Sturmian bounds for Be₂H₄¹¹⁺ as a piece of the face-centred cubic lattice

Nuclei 1–6, of charges 4, 1, 1, 1, 1, 4, are fixed at (0,1,1), (1,1,0), (1,3,0), (2,0,0), (2,2,0) and (3,2,1), in units of 0.5/√2. An electron in ℝ³, at distances r₁, …, r₆ from them, has H = −½Δ − 4/r₁ − 1/r₂ − 1/r₃ − 1/r₄ − 1/r₅ − 4/r₆ in atomic units. We enclose its ground energy E.

Bounds are rounded outwards (lower ones down, upper ones up), and the ratios Mv/v up for E's lower bound and down for its upper one. Gaps and percentages of −E come from the printed bounds.

The point group C₂ makes the sites within {1,6}, {2,5} and {3,4} equivalent. The table gives the distances Rᵢⱼ, the potential of the other charges Zⱼ, and ⟨H⟩ (rounded up) in each nucleus's own 1s orbital. Distances, overlaps and matrices are shown rounded, but used unrounded.
site | to 1 | to 2 | to 3 | to 4 | to 5 | to 6 | Σ Zⱼ/Rᵢⱼ | 1s energy
1 | 0 | 0.5 | 0.866 | 0.866 | 0.866 | 1.12 | 9.04 | −16.9
2 | 0.5 | 0 | 0.707 | 0.5 | 0.5 | 0.866 | 18.0 | −9.79
3 | 0.866 | 0.707 | 0 | 1.12 | 0.5 | 0.866 | 13.5 | −9.10
Site 1 gives E ≤ −16.9, and merging all 12 units of charge gives E ≥ −72.

In the inner product of −½Δ + k²/2, k/rᵢ = Σₙ Pᵢₙ/n, where Pᵢₙ projects on the n² Sturmians of shell n about site i (hydrogen orbitals, all with exponent k). So H ≥ −k²/2 exactly when K = Σ ZᵢPᵢₙ/n is at most k (Birman–Schwinger). Past shell N, replacing 1/n by 1/(N+1) raises K and gives a lower bound on E, while replacing it by 0 gives an upper bound. As Σₙ Pᵢₙ = 1, either leaves a finite matrix.

For N = 1, K ≤ 6 + ½Σ ZᵢPᵢ₁, and that sum's nonzero eigenvalues are those of Mᵢⱼ = S(Rᵢⱼ)Zⱼ, with the overlap S(R) = (1+kR)e^(−kR). For a positive v, the top one lies between the least and greatest (Mv)ᵢ/vᵢ (Collatz–Wielandt). At k = 8.1, S(0.5) = 0.088, S(0.707) = 0.022, S(0.866) = 0.0072 and S(1.12) = 0.0012. Here are M, with its columns summed over equivalent sites, and a v:
M | 1,6 | 2,5 | 3,4 | v | Mv/v
1 | 4.005 | 0.095 | 0.014 | 1 | 4.115
2 | 0.381 | 1.088 | 0.110 | 1 | 1.579
3 | 0.058 | 0.110 | 1.001 | 1 | 1.169
So K ≤ 6 + 4.115/2 ≤ 8.1, and E ≥ −32.805.
For the upper bound, K ≥ Σ ZᵢPᵢ₁. At k = 4.4, S(0.5) = 0.355, S(0.707) = 0.183, S(0.866) = 0.106 and S(1.12) = 0.043. Here are M, with its columns summed over equivalent sites, and a v:
M | 1,6 | 2,5 | 3,4 | v | Mv/v
1 | 4.173 | 0.461 | 0.213 | 2 | 4.403
2 | 1.844 | 1.355 | 0.538 | 1 | 5.043
3 | 0.852 | 0.538 | 1.043 | 0 | –
So K reaches 4.403 ≥ 4.4, and E ≤ −9.68.

More shells, with k tuned, give these bounds in interval arithmetic. Only functions invariant under C₂ are needed, as the ground state is positive.
N | functions | tail 12/(N+1) | lower | upper | gap/(−E) | time
1 | 3 | 6 | −32.1 | −10.1 | 120% | 20 ms
2 | 15 | 4 | −22.9 | −13.3 | 53% | 10 ms
3 | 42 | 3 | −19.9 | −16.1 | 21% | 20 ms
4 | 90 | 12/5 | −19.0 | −17.4 | 8.8% | 30 ms
6 | 273 | 12/7 | −18.53 | −18.02 | 2.8% | 0.2 s
8 | 612 | 4/3 | −18.42 | −18.18 | 1.3% | 1.0 s
12 | 1950 | 12/13 | −18.356 | −18.274 | 0.45% | 7.6 s
From N = 8 to 12 the gap falls like N^−2.6. The upper bound passes site 1's −16.9 by N = 4. An uncertified Ritz calculation in 330 Gaussians gives −18.323.

A cut only misprices the weight beyond it. Here, uncertified, are the N = 12 trial state's weights ⟨Pᵢₙ⟩ in percent, the Gaussians' ⟨1/rᵢ⟩ = −∂E/∂Zᵢ, and the same derivative of the N = 2 lower bound.
site | n=1 | 2 | 3 | 4 | 5 | n>5 | ⟨1/rᵢ⟩ | at N=2
1 | 34.9 | 17.3 | 15.6 | 13.8 | 8.0 | 10.4 | 2.27 | 4.17
2 | 19.0 | 35.6 | 21.8 | 11.7 | 4.4 | 7.5 | 1.98 | 2.39
3 | 3.9 | 19.7 | 36.1 | 21.6 | 6.3 | 12.4 | 1.38 | 2.14
So ⟨−½Δ⟩ ≈ −18.32 + 8×2.27 + 2×1.98 + 2×1.38 ≈ 6.6. Cutting only some sites from 8 shells to 2 drops the lower bound from −18.42 to −20.54 for {1,6} (12% of −E), −18.98 for {3,4} (3.1%) and −18.77 for {2,5} (1.9%).

Multiplying every length by t, at N = 8, with the nuclear repulsion U ≥ 67.74/t:
t | E | gap/(−E) | E + U at least
0.25 | [−41.759, −41.715] | 0.11% | 229
0.5 | [−28.599, −28.522] | 0.27% | 106
0.75 | [−22.15, −22.01] | 0.64% | 68.1
1 | [−18.42, −18.18] | 1.3% | 49.3
1.25 | [−16.12, −15.70] | 2.7% | 38.0
1.5 | [−14.67, −14.01] | 4.7% | 30.4
2 | [−13.2, −11.8] | 12% | 20.6
E rises with t (Lieb–Simon), so each row's lower bound holds out to the next, starting from −72 at t = 0. That keeps E + U above Be³⁺'s −8 for all t ≤ 2.